Local energies for the quantum dimer model on a graph of twelve sites and 24 bonds

The bonds ⟨ij⟩ are 1–2, 1–3, 1–4, 2–4, 2–5, 3–4, 3–6, 3–7, 4–5, 4–7, 4–8, 5–8, 5–9, 6–7, 6–10, 7–8, 7–10, 7–11, 8–9, 8–11, 8–12, 9–12, 10–11, 11–12. The states are the coverings of all sites by disjoint bonds. Each way of re-pairing two dimers has amplitude −t, and adds v to the energy of the covering that allows it. Enclose the lowest eigenvalue E₀ for
  (a) t = 1; v = −1
  (b) t = 1; v = 0

Bounds are rounded outwards (lower ones down, upper ones up). Percentages come from the rounded numbers as printed.

(a) No off-diagonal element is positive, so by Perron–Frobenius some ground state is nonnegative and has every symmetry. Up to the site permutations (1 10 9)(2 6 12)(3 11 5)(4 7 8) and (1 2)(3 5)(6 9)(7 8)(10 12), the amplitudes (with their weights) are ψ₁ on [1–2 3–4 5–8 6–7 9–12 10–11] (6), ψ₂ on [1–2 3–4 5–8 6–10 7–11 9–12] (2), ψ₃ on [1–2 3–4 5–9 6–7 8–12 10–11] (6), ψ₄ on [1–2 3–4 5–9 6–10 7–8 11–12] (6), ψ₅ on [1–2 3–6 4–7 5–9 8–12 10–11] (6), ψ₆ on [1–3 2–4 5–9 6–7 8–12 10–11] (2). The weight w counts the configurations that share an amplitude. H is symmetric for the squared norm Σ wψ², and ⟨H⟩ = Σ wψ(Hψ)/Σ wψ². On the amplitudes, H acts as
  (Hψ)₁ = −4ψ₁ − ψ₂ − 2ψ₃ − ψ₄
  (Hψ)₂ = −3ψ₁ − 3ψ₂
  (Hψ)₃ = −2ψ₁ − 4ψ₃ − ψ₅ − ψ₆
  (Hψ)₄ = −ψ₁ − 4ψ₄ − ψ₅
  (Hψ)₅ = −ψ₃ − ψ₄ − 2ψ₅
  (Hψ)₆ = −3ψ₃ − 3ψ₆
The row sums are −8, −6, −8, −6, −4, −6, so E₀ ≥ −8 (Gershgorin).

For any positive ψ, the lowest level is a weighted average of the entry-by-entry ratios Hψ/ψ, as the overlap of ψ with that nonnegative ground state shows. So the least ratio is a lower bound (Barta), while ⟨H⟩ is an upper bound. ψ = (4, 3, 4, 2, 2, 3) gives Hψ = (−29, −21, −29, −14, −10, −21), with ratios −7.25, −7, −7.25, −7, −5, −7. The least gives E₀ ≥ −29/4 = −7.25, and ⟨H⟩ = (−696 − 126 − 696 − 168 − 120 − 126)/(96 + 18 + 96 + 24 + 24 + 18) = −7.

ψ = (19, 14, 19, 8, 6, 14) gives Hψ = (−136, −99, −134, −57, −39, −99), with ratios of about −7.16, −7.07, −7.05, −7.125, −6.5, −7.07. The least gives E₀ ≥ −136/19 ≥ −7.1579, and ⟨H⟩ = (−15504 − 2772 − 15276 − 2736 − 1404 − 2772)/(2166 + 392 + 2166 + 384 + 216 + 392) ≤ −7.0790.

ψ = (90, 66, 87, 38, 25, 64) gives Hψ = (−638, −468, −617, −267, −175, −453), with ratios of about −7.09, −7.09, −7.09, −7.03, −7, −7.08. The least gives E₀ ≥ −617/87 ≥ −7.0920, and ⟨H⟩ = (−344520 − 61776 − 322074 − 60876 − 26250 − 57984)/(48600 + 8712 + 45414 + 8664 + 3750 + 8192) ≤ −7.0823.

Hence −7.0920 ≤ E₀ ≤ −7.0823, a gap of 0.31% of the trial energy's depth below the best unsymmetrized configuration (at −4). Numerically (uncertified) E₀ ≈ −7.08250, so the lower bound has 98% of the slack.

(b) Now
  (Hψ)₁ = −ψ₂ − 2ψ₃ − ψ₄
  (Hψ)₂ = −3ψ₁
  (Hψ)₃ = −2ψ₁ − ψ₅ − ψ₆
  (Hψ)₄ = −ψ₁ − ψ₄ − ψ₅
  (Hψ)₅ = −ψ₃ − ψ₄
  (Hψ)₆ = −3ψ₃
The row sums are −4, −3, −4, −3, −2, −3, so E₀ ≥ −4.

ψ = (6, 5, 6, 4, 3, 5) gives Hψ = (−21, −18, −20, −13, −10, −18), with ratios of about −3.5, −3.6, −3.33, −3.25, −3.33, −3.6. The least gives E₀ ≥ −18/5 = −3.6, and ⟨H⟩ = (−756 − 180 − 720 − 312 − 180 − 180)/(216 + 50 + 216 + 96 + 54 + 50) = −1164/341 ≤ −3.4134.

ψ = (15, 13, 15, 9, 7, 13) gives Hψ = (−52, −45, −50, −31, −24, −45), with ratios of about −3.47, −3.46, −3.33, −3.44, −3.43, −3.46. The least gives E₀ ≥ −52/15 ≥ −3.4667, and ⟨H⟩ = (−4680 − 1170 − 4500 − 1674 − 1008 − 1170)/(1350 + 338 + 1350 + 486 + 294 + 338) = −7101/2078 ≤ −3.4172.

ψ = (58, 51, 56, 35, 27, 49) gives Hψ = (−198, −174, −192, −120, −91, −168), with ratios of about −3.41, −3.41, −3.43, −3.43, −3.37, −3.43. The least gives E₀ ≥ −24/7 ≥ −3.4286, and ⟨H⟩ = (−68904 − 17748 − 64512 − 25200 − 14742 − 16464)/(20184 + 5202 + 18816 + 7350 + 4374 + 4802) ≤ −3.4180.

Hence −3.4286 ≤ E₀ ≤ −3.4180, a gap of 0.31% of the trial energy's depth below the best unsymmetrized configuration (at 0). Numerically E₀ ≈ −3.4181, so the lower bound has over 99% of the slack.